A trapped electron with 48 nuclei, in a field

An electron spin 1/2 has H = 900 Sᶻ + Σ A S·I (model values, MHz) with 6 × ¹⁹F (I = 1/2, A = 60), 6 × ³⁹K (I = 3/2, A = 24), 12 × ¹⁹F (I = 1/2, A = 3) and 24 × ³⁵Cl (I = 3/2, A = 1). Bound the lowest energy E at M = Sᶻ + Σ Iᶻ = −43/2, −1/2 and 77/2.

Bounds are rounded outwards (lower ones down, upper ones up), and the pieces' minima and the coefficients in Hψ/ψ are rounded down. Gains and percentages come from the printed bounds.

A star of bonds has no sign problem, so by Perron–Frobenius each group's total spin K is maximal in the lowest state, K = (3, 9, 6, 36). Give each a piece A S·K + βSᶻ − μm, with m = Sᶻ + Kᶻ. These sum to H − μM if Σβ = 900 + 3μ, and then E ≥ μM + the sum of their minima. Their lower Breit–Rabi levels are −A/4 − μm − ½√(A²(K+½)² + 2Aβm + β²), or AK/2 ± β/2 − μm in the stretched states m = ±(K+½). With μ = 0, β = (568, 293, 33, 6) gives E ≥ −381.444 − 259.662 − 26.040 − 21.430 = −688.576 at every M.

Barta's bound is E ≥ min Hψ/ψ for any ψ > 0, with the off-diagonal elements made negative. View a group as 2K qubits with n up, and take ψ = Π zⁿ. To the diagonal energy, flip-flops add −Σ|A|z(2K − n)/2 with the electron up, and −Σ|A|n/(2z) with it down.

M = −43/2. The basis state Sᶻ = −1/2, Kᶻ = (3, 9, 3, −36) gives E ≤ −(900 + 60×3 + 24×9 + 3×3 − 1×36)/2 = −634.5. With μ = −1.4 the minima are:
  A = 60, β = 509, at m = 5/2: −15 + 3.5 − ½√(210² + 152700 + 509²) ≥ −349.095
  A = 24, β = 251.8, at m = 17/2: −6 + 11.9 − ½√(228² + 102734.4 + 251.8²) ≥ −227.618
  A = 3, β = 80, at m = 3/2: −0.75 + 2.1 − ½√(19.5² + 720 + 80²) ≥ −41.952
  A = 1, β = 55, at m = −73/2 (stretched): 18 − 27.5 − 51.1 ≥ −60.600
So E ≥ −349.095 − 227.618 − 41.952 − 60.600 + 30.1 = −649.165. With z = (2.5, 2.5, 2.1, 0.29), Hψ/ψ is at least:
  electron up, Σn = 32: −813.24 + 105n₁ + 42n₂ + 4.65n₃ + 0.645n₄, least at (0, 0, 0, 32): −792.6
  electron down, Σn = 33: −225 − 42n₁ − 16.8n₂ − 2.215n₃ − 2.225n₄, least at (6, 18, 0, 9): −799.425
So E ≥ −799.425 by Barta. Diagonalizing 3428 states certifies [−640.9871, −640.9870], with ⟨Kᶻ⟩ ≈ (3.00, 9.00, 3.00, −36.00).

M = −1/2. The basis state Sᶻ = −1/2, Kᶻ = (3, 9, 6, −18) gives E ≤ −(900 + 60×3 + 24×9 + 3×6 − 1×18)/2 = −648. With μ = −0.55 the minima are:
  A = 60, β = 482.35, at m = 5/2: −15 + 1.375 − ½√(210² + 144705 + 482.35²) ≥ −338.228
  A = 24, β = 234, at m = 17/2: −6 + 4.675 − ½√(228² + 95472 + 234²) ≥ −226.165
  A = 3, β = 28, at m = 11/2: −0.75 + 3.025 − ½√(19.5² + 924 + 28²) ≥ −20.574
  A = 1, β = 154, at m = −35/2: −0.25 − 9.625 − ½√(36.5² − 5390 + 154²) ≥ −79.979
So E ≥ −338.228 − 226.165 − 20.574 − 79.979 + 0.275 = −664.671. With z = (2.5, 2.5, 2.5, 2.5), Hψ/ψ is at least:
  electron up, Σn = 53: −900 + 105n₁ + 42n₂ + 5.25n₃ + 1.75n₄, least at (0, 0, 0, 53): −807.25
  electron down, Σn = 54: −225 − 42n₁ − 16.8n₂ − 2.1n₃ − 0.7n₄, least at (6, 18, 12, 18): −817.2
So E ≥ −817.2 by Barta. Diagonalizing 3458 states certifies [−654.5623, −654.5622], with ⟨Kᶻ⟩ ≈ (2.99, 8.99, 5.99, −17.98).

M = 77/2. The basis state Sᶻ = −1/2, Kᶻ = (3, 9, 6, 21) gives E ≤ −(900 + 60×3 + 24×9 + 3×6 + 1×21)/2 = −667.5. With μ = −0.4 the minima are:
  A = 60, β = 510, at m = 5/2: −15 + 1 − ½√(210² + 153000 + 510²) ≥ −352.083
  A = 24, β = 252.8, at m = 17/2: −6 + 3.4 − ½√(228² + 103142.4 + 252.8²) ≥ −236.606
  A = 3, β = 31, at m = 11/2: −0.75 + 2.2 − ½√(19.5² + 1023 + 31²) ≥ −22.862
  A = 1, β = 105, at m = 47/2: −0.25 + 9.4 − ½√(36.5² + 4935 + 105²) ≥ −56.600
So E ≥ −352.083 − 236.606 − 22.862 − 56.600 − 15.4 = −683.551. With z = (3.3, 4.5, 43, 130), Hψ/ψ is at least:
  electron up, Σn = 92: −6795 + 129n₁ + 66n₂ + 66n₃ + 65.5n₄, least at (0, 18, 2, 72): −759
  electron down, Σn = 93: −225 − 39.091n₁ − 14.667n₂ − 1.535n₃ − 0.504n₄, least at (6, 18, 12, 57): −770.7
So E ≥ −770.7 by Barta. Diagonalizing 1370 states certifies [−673.8362, −673.8361], with ⟨Kᶻ⟩ ≈ (3.00, 8.99, 5.99, 21.01).

Each bound's distance from the upper end of E's enclosure, relative to that end's gain below the basis state. The last two bounds optimize a log ψ that is quadratic in the n's:
M | gain | pieces | Barta | quadratic, lower | quadratic, upper
−43/2 | 6.487 | 126% | 2442% | −646.51 (85%) | −640.9854 (0.025%)
−1/2 | 6.5622 | 154% | 2478% | −661.56 (107%) | −654.5530 (0.14%)
77/2 | 6.3361 | 153% | 1529% | −679.02 (82%) | −673.8295 (0.10%)